Using the spin of an open shell in a 2-RDM bound: 6 electrons in 7 orbitals of triplet carbodiimide

Triplet carbodiimide (CH₂N₂, SMILES N=C=N, with its heavy atoms numbered from the left). Bond lengths in Å: N1–C, C–N3 1.27. We keep 6 electrons in 7 localized ROHF/cc-pVDZ orbitals of the triplet, and freeze the other 16. Filled in the mean field: 1 = sp(N1), 2 = π(N1–C–N3). Half filled: 3 = p(N1) − p(N3), 4 = sp(C). Empty: 5 = π*(N1–C–N3), 6 = outer sp(N1), 7 = outer π(N1–C–N3). Outer orbitals lie beyond the valence shells.

H = Σ h_pq E_pq + ½ Σ (pq|rs)(E_pq E_rs − δ_qr E_ps), where E_pq = a_p†a_q + b_p†b_q, and a and b annihilate up and down electrons. Our bounds are for this finite model, defined by these rounded integrals, with h_pq = h_qp, (pq|rs) = (qp|rs) = (rs|pq) and all others zero. Repulsion integrals under 12 were replaced by their mean field. All energies are in millihartree.
h11 = −2698, h22 = −2386, h33 = −2201, h44 = −2145, h55 = −2024, h66 = −1366, h77 = −1308, h14 = 57, h16 = 394, h23 = −280, h25 = 44, h27 = 315, h35 = −252, h37 = 108, h46 = −47, h57 = −51
(11|11) = 708, (11|22) = 367, (11|33) = 402, (11|44) = 336, (11|55) = 388, (11|66) = 587, (11|77) = 351, (22|22) = 431, (22|33) = 404, (22|44) = 397, (22|55) = 452, (22|66) = 321, (22|77) = 377, (33|33) = 442, (33|44) = 333, (33|55) = 415, (33|66) = 350, (33|77) = 354, (44|44) = 560, (44|55) = 448, (44|66) = 300, (44|77) = 361, (55|55) = 500, (55|66) = 338, (55|77) = 398, (66|66) = 531, (66|77) = 316, (77|77) = 354
(12|12) = 16, (13|13) = 29, (14|14) = 30, (15|15) = 19, (16|16) = 124, (23|23) = 139, (24|24) = 17, (25|25) = 99, (27|27) = 50, (35|35) = 110, (37|37) = 36, (45|45) = 36, (57|57) = 55, (67|67) = 13
(11|14) = −81, (11|16) = −161, (11|23) = 150, (11|25) = 42, (11|27) = −63, (11|35) = 137, (11|37) = −56, (11|46) = 32, (11|57) = −33, (22|16) = −59, (22|25) = −29, (22|27) = −69, (22|57) = 14, (33|14) = −14, (33|16) = −78, (33|25) = 50, (33|27) = −63, (33|46) = 12, (33|57) = −32, (44|14) = 42, (44|16) = −43, (44|25) = −86, (44|27) = −78, (44|46) = −20, (44|57) = 57, (55|14) = 14, (55|16) = −71, (55|25) = −48, (55|27) = −94, (55|57) = 32, (66|14) = −62, (66|16) = −110, (66|23) = 121, (66|25) = 34, (66|27) = −48, (66|35) = 110, (66|37) = −42, (66|46) = 22, (66|57) = −27, (77|16) = −54, (77|23) = 20, (77|25) = −26, (77|27) = −52, (77|35) = 18, (77|57) = 12
(12|13) = 20, (12|15) = 14, (12|67) = 12, (13|15) = 22, (13|67) = 16, (14|16) = 28, (14|23) = −28, (14|25) = −29, (14|35) = −27, (14|46) = −13, (14|57) = 20, (16|23) = −48, (16|25) = −23, (16|27) = 34, (16|35) = −48, (16|37) = 38, (16|46) = −23, (16|57) = 25, (23|35) = 116, (23|37) = −43, (24|45) = −17, (25|46) = 16, (25|57) = −62, (35|37) = −43, (46|57) = −15

How cheaply can we narrow the window on the energy E of the lowest triplet, and how much comes from its spin alone? The variational 2-RDM (two-electron reduced density matrix) lower bound, or bootstrap, is a semidefinite program. Its unknowns are the one- and two-body moments (expectation values), and it minimizes ⟨H⟩ under conditions that the true state meets. The moments that it finds, the minimizer, need not be those of any state. They can be taken real, and averaged over spin rotations and the changes of orbitals' signs that leave H unchanged. For an open shell, averaging over rotations makes the program smaller but the bound weaker. We start with the sum rules ⟨N⟩ = 6, ⟨E_pq N⟩ = 6⟨E_pq⟩ and ⟨S²⟩ = 2, and with ⟨O†O⟩ ≥ 0 for every O that removes two electrons (the P condition), adds two (Q) or moves one (G). Our plan from the start is to take the state with Sz = S in place of the average over rotations. In the first step we compare that with some cheap conditions, and then we set a target for the gap. At each later step we try further conditions, going on to larger ones, up to a limit, if none gains much. We shortlist them by their results, and from that list keep the cheapest that meets the target, or else the cheapest that gains at least nine tenths as much as the best.

For orbital 1, say, α1 = a1†a1, β1 = b1†b1, α1′ = 1 − α1, n1 = E11, m1 = 2 − n1, q1 = n1 − 1, S1 is its spin, and z1, s1 and d1 project on zero, single and double occupation. A configuration lists the number of electrons in each orbital. The upper bound comes from a trial state, here the lowest triplet eigenvector, at −8807.96. Its main configurations, with their weights rounded down, are 2211000 92.3%, 2111100 4.8%, 2011200 1.3%, 0211020 0.25%, 1122000 0.21%, 1112100 0.17%. Numbers are computed in floating point unless they are called proved. Proved bounds are rounded outwards. Unproved energies and gains can be off by 1 in their last digit, as we round them so that they add up. Working uses the printed numbers, an expectation value given without working uses the unrounded moments, and a 0 may be a small number rounded.

Step 1. P, Q and G give −8822.80, which leaves a gap of 14.84. We show a few of the moments, rounded, in units of 10⁻³. We mostly pick ones that differ a lot from the trial state's, or that a test below depends on.
moment | meaning | trial state | minimizer
d5 | π*(N1–C–N3) doubly occupied | 14 | 36
m2n5 | holes in π(N1–C–N3) times electrons in π*(N1–C–N3) | 105 | 152
S2·S4 | spin correlation of π(N1–C–N3) and sp(C) | 13 | 16
S2·S5 | spin correlation of π(N1–C–N3) and π*(N1–C–N3) | 11 | 3
S3·S4 | spin correlation of orbital 3 and sp(C) | 215 | 241
E52² | a pair from π(N1–C–N3) to π*(N1–C–N3) | −222 | −289
E41E52 | electrons from sp(N1) to sp(C) and from π(N1–C–N3) to π*(N1–C–N3) | 56 | 121
Against the trial state, the minimizer changes the terms of H that move no electrons by +15.9. Among the others, it saves most on moving a pair from π(N1–C–N3) to π*(N1–C–N3) (−6.7), then two electrons from sp(N1) and π(N1–C–N3) to sp(C) and π*(N1–C–N3) (−3.8), then a pair from sp(N1) to outer sp(N1) (−2.5).

In this step we search separately for inequalities that involve the total spin, and reserve up to two numbered tests for them, even if other kinds of test promise more. To find the other numbered tests, we scan thousands of simple inequalities at the minimizer, and pick a few that it breaks, favouring short ones with a large estimated gain.

(1) While sp(C) holds one electron, the other orbitals have spin ½ or 3/2, to make 1 in all. Then S4·S = ½(S² + S4² − (S − S4)²) is 1 or −½. So S4·S ≤ s4.
⟨S4·S⟩ = ⟨¾ s4 + S1·S4 + S2·S4 + S3·S4 + S4·S5 + S4·S6 + S4·S7⟩ = ¾(991) + (−3) + 16 + 241 + 15 + 1 + 0 ≈ 1013
⟨s4 − S4·S⟩ = 991 − 1013 = −22, which is impossible. The trial state gives 8.6. Mixing in 22/30.6 ≈ 72% of the trial state would repair it, so alone it can close at most that much of the gap.

(2) Let T = S1 + S4, the spin of sp(N1) and sp(C), and R = S − T. They must couple to spin 1, so T·S = ½(S² + T² − R²) is 0 if T² = 0, and otherwise has these ranges: T² = ¾, −½ to 1; T² = 2, −1 to 2. So 4 T² − 3 T·S ≥ 0.
⟨T²⟩ = ⟨¾ s1 + ¾ s4 + 2 S1·S4⟩ = ¾(13) + ¾(991) + 2(−3) = 747
⟨T·R⟩ = ⟨S1·S2 + S1·S3 + S1·S5 + S1·S6 + S1·S7 + S2·S4 + S3·S4 + S4·S5 + S4·S6 + S4·S7⟩ = 1 + 3 + 1 + (−4) + 0 + 16 + 241 + 15 + 1 + 0 = 274
With T·S = T² + T·R, ⟨4 T² − 3 T·S⟩ = ⟨T² − 3 T·R⟩ = 747 − 3(274) = −75, which is impossible. The trial state gives 36. So alone it can close at most 75/111 ≈ 68% of the gap.

(3) An odd number of electrons in π(N1–C–N3), orbital 3 and π*(N1–C–N3) leaves a net spin. With Y = m2 − q3 − n5 and T = S2 + S3 + S5, Y + 2Tz is odd, so its square is at least 1, and averaging over rotations gives 3Y² + 4T² ≥ 3.
⟨Y²⟩ = ⟨1 + m2 + n5 + 2 z2 − s3 + 2 d5 − 2 m2q3 − 2 m2n5 + 2 q3n5⟩ = 1000 + 93 + 86 + 2(32) − 977 + 2(36) − 2(8) − 2(152) + 2(−3) = 12
⟨T²⟩ = ⟨¾ s2 + ¾ s3 + ¾ s5 + 2 S2·S3 + 2 S2·S5 + 2 S3·S5⟩ = ¾(29) + ¾(977) + ¾(13) + 2(−17) + 2(3) + 2(−23) ≈ 690
⟨3Y² + 4T² − 3⟩ = 3(12) + 4(690) − 3000 = −204, which is impossible. The trial state gives 83. So alone it can close at most 204/287 ≈ 71% of the gap.

Erdahl's T1 condition is ⟨O†O + OO†⟩ ≥ 0 for any sum O of products of three annihilators. The three-body terms cancel. T2 is like T1, but for products of a creator followed by two annihilators. T2′ extends T2 by letting each of its two squares add its own single annihilators, on any of the same orbitals, to O. Braces limit O to some orbitals. We can ask that a few orbitals have a positive reduced density matrix, with only the electron numbers and spins that the other orbitals can complete. Its higher moments are new unknowns, shared with any other condition on those orbitals.
A condition's cost is its number of Lagrange multipliers: one for an equation or inequality, and r(r + 1)/2 for each spin block with r rows, which makes 3724 for P, Q and G. Its least eigenvalue is that of its matrix at the current minimizer, in the moments' units, with a row for each distinct product of operators. Its gain is the rise in the bound when we add it and solve again. A density matrix has a row for each allowed state. Higher moments are chosen to make the least eigenvalue as large as possible, even where kept conditions share them.
Instead of averaging over rotations, we can take the member |ψ⟩ of the multiplet with Sz = S. Its up and down moments are then separate unknowns, the sum rules say that N↑ − 4, N↓ − 2 and S₊ = Σ a_p†b_p annihilate it, and each block has one change in Sz instead of one spin.
To search for good orbitals for a type of condition, we estimate the gains of many choices, solve with up to three of the most promising, and list the best. Other candidates may just take the orbitals of a numbered test. In all we solve with 16 conditions, and list 11.
condition | cost | least eigenvalue | gain
(3) alone | 1 | – | 0.95
(2) alone | 1 | – | 1.02
(1) alone | 1 | – | 0.93
(1) for every choice of orbitals | 7 | – | 0.93
(2) for every choice of orbitals | 21 | – | 1.22
density matrix of {2,3,5} | 104 | −1.1 | 2.26
T2′ on {2,3,5} | 606 | −15 | 1.83
T1 on {1,2,3,4,5} | 875 | −26 | 4.65
density matrix of {2,3,4,5} | 878 | −1.2 | 5.85
density matrices of {2,3,4,5} and {2,3,5,7} | 1756 | −1.2 | 7.92
P, Q and G for Sz = S | 10675 | – | 11.95
Taking Sz = S gains most in this table, but we put a low cap on the others' cost. Adding all of T1 instead would gain 8.60 at a cost of 6958. As planned, we take Sz = S from now on, and the gap falls to 2.89. We set a target of 0.5.

Step 2. The unit is now 10⁻⁴.
moment | meaning | trial state | minimizer
m1 | holes in sp(N1) | 163 | 216
m1n6 | holes in sp(N1) times electrons in outer sp(N1) | 159 | 194
α1 − β1 | spin density of sp(N1) | 56 | 90
α4 − β4 | spin density of sp(C) | 9858 | 9825
E72² | a pair from π(N1–C–N3) to outer π(N1–C–N3) | −388 | −560

(4) X = α4 + α6 − α1′ takes integer values, so X(X − 1) ≥ 0.
⟨½X(X − 1)⟩ = ⟨α1′ − α1′α4 − α1′α6 + α4α6⟩ = 63 − 48 − 59 + 36 = −8, which is impossible. The trial state gives 0.

(5) X = m1 − q4 − n6, or 3 less the electrons in sp(N1), sp(C) and outer sp(N1), takes integer values, so X² ≥ X.
⟨X⟩ = ⟨m1 − q4 − n6⟩ = 216 − 53 − 118 = 45
⟨X²⟩ = ⟨1 + 3 α1′ + 3 β1′ − α4 − β4 − α6 − β6 + 2 α1′β1′ − 2 α1′α4 − 2 β1′α4 − 2 α1′β4 − 2 β1′β4 − 2 α1′α6 − 2 β1′α6 − 2 α1′β6 − 2 β1′β6 + 2 α4β4 + 2 α4α6 + 2 β4α6 + 2 α4β6 + 2 β4β6 + 2 α6β6⟩ = 10000 + 3(63) + 3(153) − 9939 − 114 − 61 − 56 + 2(48) − 2(48) − 2(133) − 2(11) − 2(84) − 2(59) − 2(45) − 2(34) − 2(56) + 2(58) + 2(36) + 2(16) + 2(51) + 2(0) + 2(33) = 22
⟨½X(X − 1)⟩ = ½(22) − ½(45) = −11.5, which is impossible. The trial state gives 6.4. So alone it can close at most 11.5/17.9 ≈ 64% of the gap.

Three sets in braces give the orbitals for each of O's three factors. Spin-resolved P, Q and G count only the part of O|ψ⟩ whose spin equals its Sz = M ≥ 0. With O′ = [S₊, O] and O″ = [S₊, O′], its squared norm is ⟨O†O⟩ − ⟨O′†O′⟩/(2M + 2) + ⟨O″†O″⟩/(2(2M + 2)(2M + 3)).
We solve with 13 conditions, and list 10.
condition | cost | least eigenvalue | gain
(5) alone | 1 | – | 0.03
(4) alone | 1 | – | 0.08
(5) for every choice of orbitals | 35 | – | 0.03
T2 on {4,5,7}†{6}{1,4} | 384 | −5.1 | 0.07
T1 on {2,3,5,7} | 620 | −12 | 0.42
density matrices of {1,4,6}, {1,5,6} and {2,5,7} | 654 | – | 0.52
T1 on {6}{1,4,5}{1,2,3,5,6} | 1146 | −12 | 0.56
spin-resolved P | 1687 | −13 | 0.07
spin-resolved Q | 1687 | −3.6 | 0.03
spin-resolved G | 7301 | −27 | 0.34
We keep the density matrices of {1,4,6}, {1,5,6} and {2,5,7}, and the gap falls to 2.37.

Step 3.
moment | meaning | trial state | minimizer
m1n5 | holes in sp(N1) times electrons in π*(N1–C–N3) | 60 | 121
m1n6 | holes in sp(N1) times electrons in outer sp(N1) | 159 | 189
α1 − β1 | spin density of sp(N1) | 56 | 74
α4 − β4 | spin density of sp(C) | 9858 | 9833
E61E73 | electrons from sp(N1) to outer sp(N1) and from orbital 3 to outer π(N1–C–N3) | −321 | −421

(6) This tests the amplitude for moving an electron from orbital 3 to π*(N1–C–N3) with the T1 operators u = a1b3a6, v = a1b5a6, w = b1a3a6 and x = b1a5a6, writing (u,v) for ⟨u†v + vu†⟩.
(u,u) = ⟨α1β3α6 + α1′β3′α6′⟩ = ⟨α1′ − α1′β3 − α1′α6 + β3α6⟩ = 62 − 18 − 57 + 12 = −1, which is already impossible
(v,v) = ⟨α1β5α6 + α1′β5′α6′⟩ = ⟨α1′ − α1′β5 − α1′α6 + β5α6⟩ = 62 − 8 − 57 + 11 = 8
(w,w) = ⟨β1α3α6 + β1′α3′α6′⟩ = ⟨β1′ − β1′α3 − β1′α6 + α3α6⟩ = 136 − 111 − 47 + 42 = 20
(x,x) = ⟨β1α5α6 + β1′α5′α6′⟩ = ⟨β1′ − β1′α5 − β1′α6 + α5α6⟩ = 136 − 58 − 47 + 30 = 61
(u,v) = ⟨−b5†b3α1′ + b5†b3α6⟩ = −11 + 5 = −6
(u,w) = ⟨−a1†b3†b1a3⟩ = 4
(u,x) = ⟨−a5†b1†b3a1⟩ = 6
(v,w) = ⟨−a1†b5†b1a3⟩ = 4
(v,x) = ⟨−a1†b5†b1a5⟩ = −1
(w,x) = ⟨−a5†a3β1′ + a5†a3α6⟩ = −13 + (−1) = −14
For O = 6u + 3v − 2w − x, (O,O) = 36(−1) + 9(8) + 4(20) + 61 + 36(−6) − 24(4) − 12(6) − 12(4) − 6(−1) + 4(−14) = −305, which is impossible. The trial state gives 119.

We solve with 23 conditions, and list 12. From a long list like this one we also drop some at random, but never the best of all.
condition | cost | least eigenvalue | gain
T1 on {1,3,5,6} | 620 | −9.6 | 0.11
density matrices of {1,2,6}, {1,3,4}, {2,3,5} and {2,3,7} | 872 | – | 0.17
T1 on {6}{1,4,5}{1,2,3,5,6} | 1146 | −12 | 0.27
T1 on {2,6}{1,3,5,6}{1,3,5,6} | 1496 | −11 | 0.19
spin-resolved P | 1687 | −8.5 | 0.05
spin-resolved Q | 1687 | −1.9 | 0.03
T2′ on {2,3,7} | 1896 | −3.2 | 0.02
T1 on {1,2,3,5,6} | 2660 | −13 | 0.25
T2 on {2,3,4,5}†{4,6}{1,3,6} | 4580 | −10 | 0.07
spin-resolved G | 7301 | −27 | 0.20
T1 on {1,2,3,4,5,6} | 8610 | −20 | 0.78
T2 on {1,2,3,4,5,6}†{1,3}{1,3,4,6} | 11436 | −12 | 0.14
We keep T1 on {1,2,3,4,5,6}, and the gap falls to 1.59.

Step 4. The unit is now 10⁻⁵.
moment | meaning | trial state | minimizer
m1 | holes in sp(N1) | 1627 | 1890
m2n7 | holes in π(N1–C–N3) times electrons in outer π(N1–C–N3) | 349 | 541
α3 − β3 | spin density of orbital 3 | 91973 | 91810
α4 − β4 | spin density of sp(C) | 98579 | 98380
E61E73 | electrons from sp(N1) to outer sp(N1) and from orbital 3 to outer π(N1–C–N3) | −3209 | −4036
Against the trial state, the minimizer changes the terms of H that move no electrons by +2.71. Among the others, it saves most on moving two electrons from sp(N1) and orbital 3 to outer sp(N1) and outer π(N1–C–N3) (−0.63), then a pair from π(N1–C–N3) to outer π(N1–C–N3) (−0.60), then two electrons from sp(N1) and π(N1–C–N3) to outer sp(N1) and outer π(N1–C–N3) (−0.41).

(7) This tests the amplitude for moving two electrons from sp(N1) and outer sp(N1) to orbital 3 and outer π(N1–C–N3) with the T1 operators u = a2a5a7, v = a3a5a7 and w = a1a5a6.
(u,u) = ⟨α2α5α7 + α2′α5′α7′⟩ = ⟨α2′ − α2′α5 − α2′α7 + α5α7⟩ = 1934 − 1810 − 202 + 78 = 0
(v,v) = ⟨α3α5α7 + α3′α5′α7′⟩ = ⟨1 − α3 − α5 − α7 + α3α5 + α3α7 + α5α7⟩ = 100000 − 96089 − 6135 − 283 + 2290 + 137 + 78 = −2, which is already impossible
(w,w) = ⟨α1α5α6 + α1′α5′α6′⟩ = ⟨α1′ − α1′α5 − α1′α6 + α5α6⟩ = 589 − 169 − 513 + 107 = 14
(u,v) = ⟨−a3†a2 + a3†a2α5 + a3†a2α7⟩ = −(−15) + 8 + (−34) = −11
(u,w) = ⟨a2†a7†a6a1⟩ = −15
(v,w) = ⟨a3†a7†a6a1⟩ = −18
For O = 3u + 3v + 2w, (O,O) = 9(0) + 9(−2) + 4(14) + 18(−11) + 12(−15) + 12(−18) = −556, which is impossible. The trial state gives 45.

condition | cost | least eigenvalue | gain
(7) with any coefficients | 6 | −26 | 0.01
density matrices of {1,2,3}, {1,2,4}, {2,3,5} and {2,3,7} | 872 | – | 0.08
T1 on {6}{1,4,5}{1,2,3,5,6} | 1146 | 0.07 | 0.00
spin-resolved P | 1687 | −22 | 0.04
spin-resolved Q | 1687 | −7.9 | 0.01
spin-resolved G | 7301 | −86 | 0.10
T2 on {2,3,5,7} | 8432 | −85 | 0.21
T1 on {1,2,3,5}{1,2,3,5}{2,3,4,5,6,7} | 8696 | −79 | 0.30
all of T1 | 23016 | −94 | 0.80
T2 on {2,3,5,6,7}†{2,3,4,5}{2,3,5,7} | 29940 | −82 | 0.23
The last addition has cut the gain of T1 on {6}{1,4,5}{1,2,3,5,6} from 0.27 to 0.00. We keep all of T1, and the gap falls to 0.79.

Step 5. The unit is now 10⁻⁴.
moment | meaning | trial state | minimizer
m1 | holes in sp(N1) | 163 | 178
s4 | sp(C) singly occupied | 9944 | 9935
α3 − β3 | spin density of orbital 3 | 9197 | 9185
α4 − β4 | spin density of sp(C) | 9858 | 9845
E72² | a pair from π(N1–C–N3) to outer π(N1–C–N3) | −388 | −443

condition | cost | least eigenvalue | gain
density matrices of {1,2,3}, {1,2,4}, {1,2,5} and {2,3,7} | 872 | – | 0.02
spin-resolved Q | 1687 | 0 | 0.00
spin-resolved P | 1687 | −1.9 | 0.01
spin-resolved G | 7301 | −2.0 | 0.04
T1 on {1,2,3,5}{1,2,3,5}{2,3,4,5,6,7} | 8696 | 0.01 | 0.00
T2 on {2,3,4,5,7}†{2,3,4,5}{2,3,5,7} | 29940 | −1.1 | 0.02
T2 on {1,2,3,4,5,6,7}†{1,2,3,5,7}{1,2,3,5,7} | 65240 | −2.4 | 0.09
We keep T2 on {1,2,3,4,5,6,7}†{1,2,3,5,7}{1,2,3,5,7}, and the gap falls to 0.70.

In one more step we solve with 3 conditions, but the one that we would keep narrows the gap by only 4%. We stop without it.

The bound falls short of the target. All three spin-resolved conditions, in place of our additions, would leave 2.49. Leaving out each addition in turn would lose 0.01, 0.00, 0.31 and 0.09. For comparison, P, Q and G for Sz = S would leave 0.80 with all of T1 at a cost of 23016, or 0.07 with all of T2′ at a cost of 276276.

For the conditions that we kept, the Lagrange multipliers write H as a constant plus terms with nonnegative expectation values (a sum-of-squares certificate, too long to print). Rounding them and the trial state, checking in exact arithmetic and rounding the result outwards proves −8808.66 ≤ E ≤ −8807.95.
Evaluating the certificate in the trial state shows where the remaining gap is, rounded so as to add up: 0.04 in P, 0.01 in Q, 0.28 in G, 0.01 in the density matrices of {1,4,6}, {1,5,6} and {2,5,7}, 0.24 in all of T1 and 0.12 in T2 on {1,2,3,4,5,6,7}†{1,2,3,5,7}{1,2,3,5,7}. The other condition has under 0.01.